Jaynes–Cummings–Hubbard model on the checkerboard lattice at filling 1

Each site of the infinite checkerboard lattice (a square lattice with both diagonals in every second square) holds any number of photons a, and one two-level atom with lowering operator σ, so that n = a†a + σ†σ counts excitations. A site has 4 square bonds and 2 diagonal bonds.
H = −Σ_square K_ij − ¼ Σ_diagonal K_ij + Σ u_i, with K_ij = a_i†a_j + h.c. and u = −40(a†σ + σ†a).
Bound e, the lowest energy per site at mean density ⟨n⟩ = 1.

Bounds and percentage ranges are rounded outwards (lower ends down, upper ends up). Gaps and other percentages come from the printed numbers.

Anderson's bound writes H as a sum of overlapping cluster Hamiltonians h, each at least its lowest level. A chemical potential handles the density: replacing u by v = u + 23n shifts e by 23. Each h conserves N = Σ n, so small N can be diagonalized (levels at or near the minimum are rounded down, to certified floors). For the tail of large N, h is bounded by a sum of one-site floors, since ±K_ij ≤ n_i + n_j, and a tangent to the lower polariton, −40√n, gives u ≥ −30 − (40/3)n.
A square bond has h = −K₁₂ + (2/9)(v₁ + v₂). On |σ, σ⟩, |a, σ⟩, |a, a⟩, |aσ, 0⟩, |a², 0⟩ (symmetrized) it is [92/9, −(80/9)√2, 0, 0, 0; −(80/9)√2, 92/9, −(80/9)√2, −1, 0; 0, −(80/9)√2, 92/9, 0, −2; 0, −1, 0, 92/9, −(80/9)√2; 0, 0, −2, −(80/9)√2, 92/9]. For N = 0…5 the lowest levels are 0, −4.292, −7.826, −7.757, −7.083, −5.992. For whole n the floor is (31/27)n − 20/3 ≥ n − 20/3 on each end, so h ≥ N − 40/3, which is at least −7.3334 from N = 6 on.
A diagonal bond has 1/4 times the h of a square bond.
So e ≥ −23 + 2 × (−7.826) − 1.9565 ≥ −40.609.

Trial states bound e from above. The best Gutzwiller product of one-site states that was found has n = 1. On-site energy −40 and hopping 0 give e ≤ −40.000. Products of clusters of 2 sites, holding 1/4 of the square bonds, give −40.031. Those of 3 sites, holding 1/3 of the square bonds and 1/3 of the diagonal bonds, give −40.044. Those of 4 sites, holding 1/2 of the square bonds and 1/2 of the diagonal bonds, give −40.069. A pair gas starts from n = 1 everywhere, each site in its lowest state, with energy −40. Exciting a bond to the normalized first-order correction to its two sites costs Δ = 400/17, with matrix element τ = 1.213 and 0.3032 on square and diagonal bonds. Let ψ be the square root of a distribution that excites disjoint bonds with weight y² each, y = 0.051 and 0.013. As ψ ≥ 0 and no off-diagonal element of H is positive, other hops can be dropped, and a bond that is excited with probability w adds at most w(Δ − 2τ/y). The monomer–dimer recursion gives w ≥ 0.002552 and 0.0001654. With 2 and 1 bonds per site that adds at most −0.126, so e ≤ −40.126.

In the table, a cluster's bonds first have equal weights within a class, each with its share of its ends. Then each u, n and bond gets its own weight. The chemical potential is optimized for every entry. Sectors up to the listed N (lower for a row's smaller clusters) are certified one by one, on symmetric states, which hold the lowest level by Perron–Frobenius. A 4-clique is four mutually bonded sites. Gaps from the reweighted bounds to −40.126 are relative to T = 0.251, the size of the retained hopping energy in the pair gas.
clusters | sites | N ≤ | states in the largest sector | e ≥ (equal) | e ≥ (reweighted) | gap | seconds
bonds | 2, 2 | 18 | 37 | −40.609 | −40.609 | 192% | 0.2
pairs of adjacent bonds of one class | 3, 3 | 15 | 466 | −40.429 | −40.380 | 101% | 2
triangles | 3 | 10 | 211 | −40.398 | −40.378 | 100% | 0.3
4-rings + diagonal bonds | 4, 2 | 12 | 666 | −40.364 | −40.362 | 94% | 0.5
4-cliques | 4 | 12 | 666 | −40.302 | −40.302 | 70% | 0.3

At the optimum the 4-site cluster has N = 4. Thus −40.302 ≤ e ≤ −40.126, and the Gutzwiller bound is too high by 50% to 121% of T.

With the hopping scaled by s, using reweighted 4-cliques:
s | e ≥ | Gutzwiller e ≤
1/4 | −40.017 | −40.000
1/2 | −40.070 | −40.000
3/4 | −40.163 | −40.000
5/4 | −40.494 | −40.000
3/2 | −40.743 | −40.012
2 | −41.425 | −40.494
As e is concave in s, the true hopping energy at s = 1 is at least (−40.743 + 40.126)/0.5 = −1.234 and at most (−40.126 + 40.017)/0.75 < −0.145.